Density-matrix bounds for triacetylene (C₆H₂) as the C3–C4 bond stretches, (6e, 6o)

The model geometry is linear, with these bond lengths in Å: C1–C2, C5–C6 1.21; C2–C3, C4–C5 1.35; C3–C4 1.22; C1–H1, C6–H2 1.05. From there C3–C4 is set to r = 1, 1.22, 1.5, 1.8, 2.1, 2.4 and 3.1 Å, the pieces moving rigidly. At each point H is the Coulomb Hamiltonian of 6 electrons in the 6 natural orbitals of a ¹Ag CASSCF/6-31G solution, with 16 inner orbitals (6 ag, 1 b₂g, 1 b₃g, 6 b₁u, 1 b₂u, 1 b₃u) kept full. This finite model is defined by its integrals in double precision, and its lower bounds say nothing about the continuum.

Orbitals at 1.22 Å (D2h labels; main atomic weights):
1 (ag): σ(C3–C4); C3/C4 2p 56%, C3/C4 2s 43%
2 (b₂u), 3 (b₃u): π(C3–C4); C3/C4 2p 95%
4 (b₂g), 5 (b₃g): π*(C3–C4); C3/C4 2p 92%
6 (b₁u): σ*(C3–C4); C3/C4 2s 77%, C3/C4 2p 20%

E(r) is H's lowest singlet eigenvalue, in millihartree (mEh) from −228.100 hartree. The correlation energy will mean its depth below the restricted Hartree–Fock solution of H that is reached from Φ, the closed-shell determinant of these orbitals with most weight in that state. How do the lower bounds hold up along this path, and do MP2 or coupled cluster fall below them?

Energy bounds are rounded outwards (lower ones down, upper ones up), and MP2, CCSD and CCSD(T) energies towards E. The bounds' gaps, and the percentages that follow, come from the printed numbers.

⟨H⟩ is linear in the one- and two-electron density matrices (the moments), so its minimum under conditions that every state obeys is a lower bound, here certified in interval arithmetic. The minimizing moments are called the optimum. With annihilators a, occupations n = a†a and their total N, ⟨B†B⟩ ≥ 0 for any linear combination B of monomials aa (D), a†a† (Q) or a†a (G). For aaa (T1) or a†aa (T2), the three-electron terms cancel in ⟨B†B + BB†⟩ ≥ 0. The moments are spin-invariant, and obey the sum rules ⟨X(N − 6)⟩ = ⟨XS_z⟩ = 0 for X = 1 or a†a.

Full CI gives the trial state Ψ (¹Ag), which is numerically exact, so the gaps below are the lower bounds' own slack.
r | natural occupations | weight of Φ | correlation energy | E ≤
1 Å | 1.99 1.96 1.96 0.03 0.03 0.01 | 0.96 | 78.0 | 47.519
1.22 Å | 1.98 1.94 1.94 0.06 0.06 0.02 | 0.93 | 105 | −104.257
1.5 Å | 1.96 1.88 1.88 0.12 0.12 0.04 | 0.87 | 148 | −27.505
1.8 Å | 1.90 1.72 1.72 0.27 0.27 0.11 | 0.71 | 211 | 104.63
2.1 Å | 1.75 1.43 1.43 0.56 0.56 0.27 | 0.43 | 304 | 195.30
2.4 Å | 1.52 1.21 1.21 0.78 0.78 0.49 | 0.23 | 417 | 236.892
3.1 Å | 1.16 1.05 1.05 0.95 0.95 0.84 | 0.09 | 633 | 258.65

Lower bounds, with each gap as a share of the correlation energy:
r | DQ | DQG | DQG+T1 | DQG+T1+T2
1 Å | −247 (378%) | 44.66 (3.7%) | 45.948 (2.0%) | 47.226 (0.38%)
1.22 Å | −544 (419%) | −108.91 (4.4%) | −107.09 (2.7%) | −104.943 (0.65%)
1.5 Å | −704 (457%) | −36.56 (6.1%) | −32.99 (3.7%) | −29.183 (1.1%)
1.8 Å | −860 (457%) | 91.23 (6.4%) | 97.13 (3.6%) | 101.50 (1.5%)
2.1 Å | −1024 (401%) | 180.81 (4.8%) | 188.15 (2.4%) | 192.75 (0.84%)
2.4 Å | −1170 (337%) | 225.78 (2.7%) | 231.85 (1.2%) | 235.163 (0.41%)
3.1 Å | −1411 (264%) | 252.74 (0.93%) | 254.94 (0.59%) | 256.35 (0.36%)
mean seconds | 0.06 | 0.1 | 0.2 | 0.4

Next is the DQG optimum, uncertified. An eigenvalue is the least value of a condition's mean square over B with coefficients of norm 1 (– if above −10⁻⁵).
r | DQG gap | largest difference from Ψ's occupations | T1 eigenvalue | T2 eigenvalue | gap closed by T1
1 Å | 2.859 | 0.0018 | −0.0024 | −0.0032 | 45%
1.22 Å | 4.653 | 0.0050 | −0.0042 | −0.0057 | 39%
1.5 Å | 9.055 | 0.016 | −0.0066 | −0.010 | 39%
1.8 Å | 13.40 | 0.0056 | −0.020 | −0.027 | 44%
2.1 Å | 14.49 | 0.024 | −0.044 | −0.071 | 51%
2.4 Å | 11.112 | 0.080 | −0.092 | −0.16 | 55%
3.1 Å | 5.91 | 0.35 | −0.051 | −0.068 | 37%

At 1.22 Å, Ψ has the leading weights |222000⟩ 0.932, |211110⟩ 0.019, |220200⟩ 0.015 (digits are occupations of that point's natural orbitals, in order). The DQG optimum violates T2, for example on orbitals 1 [σ(C3–C4)], 3 [π(C3–C4)], 4, 5 [π*(C3–C4)] and 6 [σ*(C3–C4)]. Take B₁ = a†₅↓a₄↑a₃↑ and B₂ = a†₅↓a₆↑a₁↑ (braces are anticommutators).
rounded mean of | Ψ | DQG
{B₁†, B₁} = n₃↑n₄↑(1−n₅↓) + (1−n₃↑)(1−n₄↑)n₅↓ = n₅↓ + n₃↑n₄↑ − n₃↑n₅↓ − n₄↑n₅↓ | 0.0012 | 0.0012
{B₂†, B₂} = n₁↑(1−n₅↓)n₆↑ + (1−n₁↑)n₅↓(1−n₆↑) | 0.0016 | 0.0004
{B₁†, B₂} = [(1−n₅↓) + n₅↓]a†₃↑a†₄↑a₆↑a₁↑ = a†₃↑a†₄↑a₆↑a₁↑ | −0.0008 | −0.0016
In the last column the cross term's size exceeds the Cauchy–Schwarz limit √(0.0012×0.0004) = 0.0007. For B = B₁ + B₂, ⟨B†B + BB†⟩ = 0.0012 + 0.0004 − 2×0.0016 = −0.0016, against 0.0012 in Ψ. Alone, this 2×2 block gives E ≥ −108.89, closing 0.4% of the gap.

That optimum also violates T1, for example on orbitals 2, 3 [π(C3–C4)] and 4, 5 [π*(C3–C4)]. Take B₁ = a₅↑a₄↑a₃↓ and B₂ = a₅↓a₅↑a₂↑.
rounded mean of | Ψ | DQG
{B₁†, B₁} = n₃↓n₄↑n₅↑ + (1−n₃↓)(1−n₄↑)(1−n₅↑) = 1 − n₃↓ − n₄↑ − n₅↑ + n₃↓n₄↑ + n₃↓n₅↑ + n₄↑n₅↑ | 0.0076 | 0.0080
{B₂†, B₂} = n₂↑n₅↑n₅↓ + (1−n₂↑)(1−n₅↑)(1−n₅↓) | 0.0009 | −0.0003
{B₁†, B₂} = −[n₅↑ + (1−n₅↑)]a†₃↓a†₄↑a₅↓a₂↑ = −a†₃↓a†₄↑a₅↓a₂↑ | −0.0014 | −0.0037
The last column's −0.0003 for B₂ is already impossible, and the cross term makes it worse. For B = B₁ + 2B₂, ⟨B†B + BB†⟩ = 0.0080 − 4×0.0003 − 4×0.0037 = −0.0080, against 0.0056 in Ψ. Alone, this 2×2 block gains next to nothing.

At 2.1 Å, where the DQG gap is largest in mEh, Ψ has the leading weights |222000⟩ 0.430, |211110⟩ 0.114, |220200⟩ 0.107. The DQG optimum violates T1, for example on orbitals 3 [π(C3–C4)], 4 [π*(C3–C4)] and 6 [σ*(C3–C4)]. Take B₁ = a₆↓a₆↑a₄↑ and B₂ = a₄↑a₃↓a₃↑.
rounded mean of | Ψ | DQG
{B₁†, B₁} = n₄↑n₆↑n₆↓ + (1−n₄↑)(1−n₆↑)(1−n₆↓) = 1 − n₄↑ − n₆↑ − n₆↓ + n₄↑n₆↑ + n₄↑n₆↓ + n₆↑n₆↓ | 0.617 | 0.672
{B₂†, B₂} = n₃↑n₃↓n₄↑ + (1−n₃↑)(1−n₃↓)(1−n₄↑) | 0.004 | 0.000
{B₁†, B₂} = [n₄↑ + (1−n₄↑)]a†₆↑a†₆↓a₃↓a₃↑ = a†₆↑a†₆↓a₃↓a₃↑ | −0.044 | −0.111
In the last column B₂ has a mean square of about zero, which by Cauchy–Schwarz leaves no room for such a cross term. For B = B₁ + 4B₂, ⟨B†B + BB†⟩ = 0.672 + 16×0.000 − 8×0.111 = −0.216, against 0.329 in Ψ. Alone, this 2×2 block gives E ≥ 181.06, closing 1.7% of the gap.

That optimum also violates T2, for example on orbitals 2, 3 [π(C3–C4)], 4, 5 [π*(C3–C4)] and 6 [σ*(C3–C4)]. Take B₁ = a†₆↓a₃↑a₂↑ and B₂ = a†₆↓a₅↑a₄↑.
rounded mean of | Ψ | DQG
{B₁†, B₁} = n₂↑n₃↑(1−n₆↓) + (1−n₂↑)(1−n₃↑)n₆↓ = n₆↓ + n₂↑n₃↑ − n₂↑n₆↓ − n₃↑n₆↓ | 0.468 | 0.490
{B₂†, B₂} = n₄↑n₅↑(1−n₆↓) + (1−n₄↑)(1−n₅↑)n₆↓ | 0.075 | −0.008
{B₁†, B₂} = [(1−n₆↓) + n₆↓]a†₂↑a†₃↑a₅↑a₄↑ = a†₂↑a†₃↑a₅↑a₄↑ | −0.068 | −0.101
The last column's −0.008 for B₂ is already impossible, and the cross term makes it worse. For B = B₁ + 3B₂, ⟨B†B + BB†⟩ = 0.490 − 9×0.008 − 6×0.101 = −0.188, against 0.735 in Ψ. Alone, this 2×2 block gives E ≥ 181.05, closing 1.7% of the gap.

At 3.1 Å, Ψ has the leading weights |211110⟩ 0.104, |222000⟩ 0.093, |121101⟩ 0.086. The DQG optimum violates T1, for example on orbitals 1 [σ(C3–C4)], 3 [π(C3–C4)], 4 [π*(C3–C4)] and 6 [σ*(C3–C4)]. Take B₁ = a₆↓a₄↑a₁↑, B₂ = a₆↓a₆↑a₃↑ and B₃ = a₄↓a₄↑a₃↑.
rounded mean of | Ψ | DQG
{B₁†, B₁} = n₁↑n₄↑n₆↓ + (1−n₁↑)(1−n₄↑)(1−n₆↓) = 1 − n₁↑ − n₄↑ − n₆↓ + n₁↑n₄↑ + n₁↑n₆↓ + n₄↑n₆↓ | 0.056 | 0.191
{B₂†, B₂} = n₃↑n₆↑n₆↓ + (1−n₃↑)(1−n₆↑)(1−n₆↓) | 0.330 | 0.079
{B₃†, B₃} = n₃↑n₄↑n₄↓ + (1−n₃↑)(1−n₄↑)(1−n₄↓) | 0.001 | 0.030
{B₁†, B₂} = [n₆↓ + (1−n₆↓)]a†₁↑a†₄↑a₆↑a₃↑ = a†₁↑a†₄↑a₆↑a₃↑ | −0.111 | −0.105
{B₁†, B₃} = [n₄↑ + (1−n₄↑)]a†₁↑a†₆↓a₄↓a₃↑ = a†₁↑a†₆↓a₄↓a₃↑ | −0.003 | −0.034
{B₂†, B₃} = [n₃↑ + (1−n₃↑)]a†₆↑a†₆↓a₄↓a₄↑ = a†₆↑a†₆↓a₄↓a₄↑ | 0.009 | −0.029
For B = B₁ + 2B₂ + 2B₃, the last column gives ⟨B†B + BB†⟩ = 0.191 + 4×0.079 + 4×0.030 − 4×0.105 − 4×0.034 − 8×0.029 = −0.161, against 0.996 in Ψ. Alone, this 3×3 block gains next to nothing.

MP2, CCSD (iterated from the CISD amplitudes) and CCSD(T) are floating-point values for the same H, on the restricted Hartree–Fock solution that Φ relaxes to. A value below a lower bound is marked with the first rung that shows it. A – means that the method was not run, the reference being too poor, or did not converge. Unmarked values lie above E.
r | HOMO–LUMO gap (hartree) | MP2 | CCSD | CCSD(T)
1 Å | 0.97 | 56.3 | 47.92 | 47.92
1.22 Å | 0.73 | −95.8 | −103.12 | −103.12
1.5 Å | 0.53 | −23.2 | −24.3 | −24.3
1.8 Å | 0.38 | 99.6 < DQG+T1+T2 | 108.9 | 108.9
2.1 Å | 0.29 | 176.7 < DQG | 166.0 < DQG | 166.0 < DQG
2.4 Å | 0.21 | 183.5 < DQG | 125.3 < DQG | 125.3 < DQG
3.1 Å | 0.06 | −61.6 < DQG | – | –
MP2 is below this H's exact energy at 1.8 Å, 2.1 Å, 2.4 Å and 3.1 Å, at 3.1 Å by at least 256.35 − (−61.6) = 317.95 mEh (50% of the correlation energy). CCSD is below this H's exact energy at 2.1 Å and 2.4 Å, at 2.4 Å by at least 235.163 − 125.3 = 109.863 mEh (26% of the correlation energy). CCSD(T) is below this H's exact energy at 2.1 Å and 2.4 Å, at 2.4 Å by at least 235.163 − 125.3 = 109.863 mEh (26% of the correlation energy).

One point's lower bound and another's upper bound enclose E(3.1 Å) − E(1.22 Å), which the trial energies put at 362.907.
conditions | at least | at most | width over that
DQG | 252.74 − (−104.257) = 356.997 | 258.65 − (−108.91) = 367.56 | 2.9%
DQG+T1 | 254.94 − (−104.257) = 359.197 | 258.65 − (−107.09) = 365.74 | 1.8%
DQG+T1+T2 | 256.35 − (−104.257) = 360.607 | 258.65 − (−104.943) = 363.593 | 0.82%
DQG proves that 1.22 Å is the lowest of these points in this orbital space, whereas DQ cannot rule out 1 Å, 1.5 Å, 1.8 Å, 2.1 Å, 2.4 Å or 3.1 Å.